Two-sided bounds on the π ionization energies of nitroethylene

Nitroethylene, C₂H₃NO₂, is the planar all-trans zigzag CH₂–CH(NO₂), numbered 1 to 2 in that order, with N3(O4, O5) on C2. Its chain bonds lie in the yz plane at ±30° to +y, with the even atoms towards +z, and all its angles are 120°, with the zigzag continued by the NO₂ on C2. It has C1–C2 = 1.33, C2–N3 = 1.45, N3–O4 = 1.23 and C–H = 1.09 Å. Ĥ is the Coulomb Hamiltonian of 6 π electrons (32 more are frozen) in 5 orbitals: π₁² π₂² π₃² of Hartree–Fock (RHF) in cc-pVDZ, and the 2 virtual π combinations closest to the STO-3G space. Its rounded integrals define a finite-basis problem, not the continuum one. Energies are in eV, with totals counted from E(RHF) = −281.519 Eh. The Fock levels are π₁ −19.42 (53% on N3), π₂ −12.00 (53% on O5), π₃ −11.85 (46% on C2), π₄ 3.02 (31% on N3) and π₅ 7.51 (40% on C2). Percentages are uncertified weights of orbitals on atoms and, below, of vectors in excitations i → a of the RHF determinant (only the largest are listed).

ψ is the lowest of 50 ¹A′ states (in Cs). Bound the vertical ionization energies I₁ ≤ I₂ ≤ …, counted within each symmetry, to ²A″ states of C₂H₃NO₂⁺ in the same orbitals, with trial spaces of up to n + 1 holes and n particles (1h, 2h1p, …) and sharp floors under higher levels. Bounds are rounded outwards. Widths are taken from the printed bounds; other table entries, intermediate steps and diagnostics use unrounded values.

As exceptions, the intervals for I + ε and comparisons between bounds come from the printed numbers. In the tables, the Ritz value θ₁ is an upper bound, and so is rounded up.

A converged Temple bound fixes ψ's energy at −1.8825. Counted from there, Ritz values θ_j are upper bounds on I_j. Let W be the Gram matrix of their residuals, with W₁₁ = σ₁². Let β_m be level m + 1, rounded down after an untimed diagonalization and proved by a Cholesky factorization, so that I_(m+1) ≥ β_m. If θ_m < β_m, the eigenvalues of the m×m matrix θ_j δ_jk − W_jk/√((β_m − θ_j)(β_m − θ_k)) are lower bounds on I₁ to I_m (Lehmann; Temple for m = 1).

²A″ has 75 states, beginning with 71% π₂ hole, 71% π₃ hole, 47% π₁ hole and 54% π₂ π₃ → π₄, and β₁ = 11.69, β₂ = 15.91 and β₃ = 16.13. The bare π₃ hole has θ = 11.848 + 1.883, and 21% of its variance is from 2h1p terms; its largest part is 26% π₂² π₃ → π₄². At 3h2p, θ₁ = 11.000, θ₂ = 11.734, W₁₁ = 3.615, W₂₂ = 1.205 and |W₁₂| = 0.1620. Temple gives I₁ ≥ 11.000 − 3.615/(11.69 − 11.000) ≈ 5.76. For m = 2 the diagonal is 11.000 − 3.615/4.910 = 10.26 and 11.734 − 1.205/4.176 = 11.45, and the coupling 0.1620/√(4.910×4.176) = 0.0358, so I₁ ≥ 10.26 and I₂ ≥ 11.44.
space | size | ms | θ₁ | σ₁ | I₁ ≥ (m = 1) | I₁ ≥ (m = 2) | I₁ ≥ (m = 3) | I₂ without β₁ | I₃ without β₂
1h | 3 | 0.6 | 13.74 | 5.99 | – | −11.30 | – | [−2.02, 13.89] | ≤ 21.31
2h1p | 21 | 0.7 | 12.17 | 5.37 | – | 1.33 | – | [4.47, 13.20] | ≤ 17.23
3h2p | 54 | 1 | 11.01 | 1.90 | 5.76 | 10.26 | – | [11.44, 11.74] | ≤ 16.28
4h3p | 72 | 1 | 10.94 | 1.25 | 8.86 | 10.61 | 2.02 | [11.634, 11.697] | [11.71, 15.98]
At 3h2p, m = 2 is 7.0 times as tight as Temple. At 4h3p, m = 3 is 4.3 times looser than Temple.

The best bounds, including those from β, compare with Koopmans' theorem (ε is the Fock level, as rounded) as follows, for the distinct tabulated levels enclosed to within 2 eV:
state | largest part | I | width/I | Koopmans' −ε | I + ε
1 ²A″ | 71% π₂ hole | [10.61, 10.94] | 3.1% | 12.00 | [−1.39, −1.06]
2 ²A″ | 71% π₃ hole | [11.69, 11.697] | 0.060% | 11.85 | [−0.160, −0.153]
3 ²A″ | 47% π₁ hole | [15.91, 15.98] | 0.44% | – | –

So 1 ²A″ lies at least 0.750 eV below 2 ²A″, against Koopmans' order.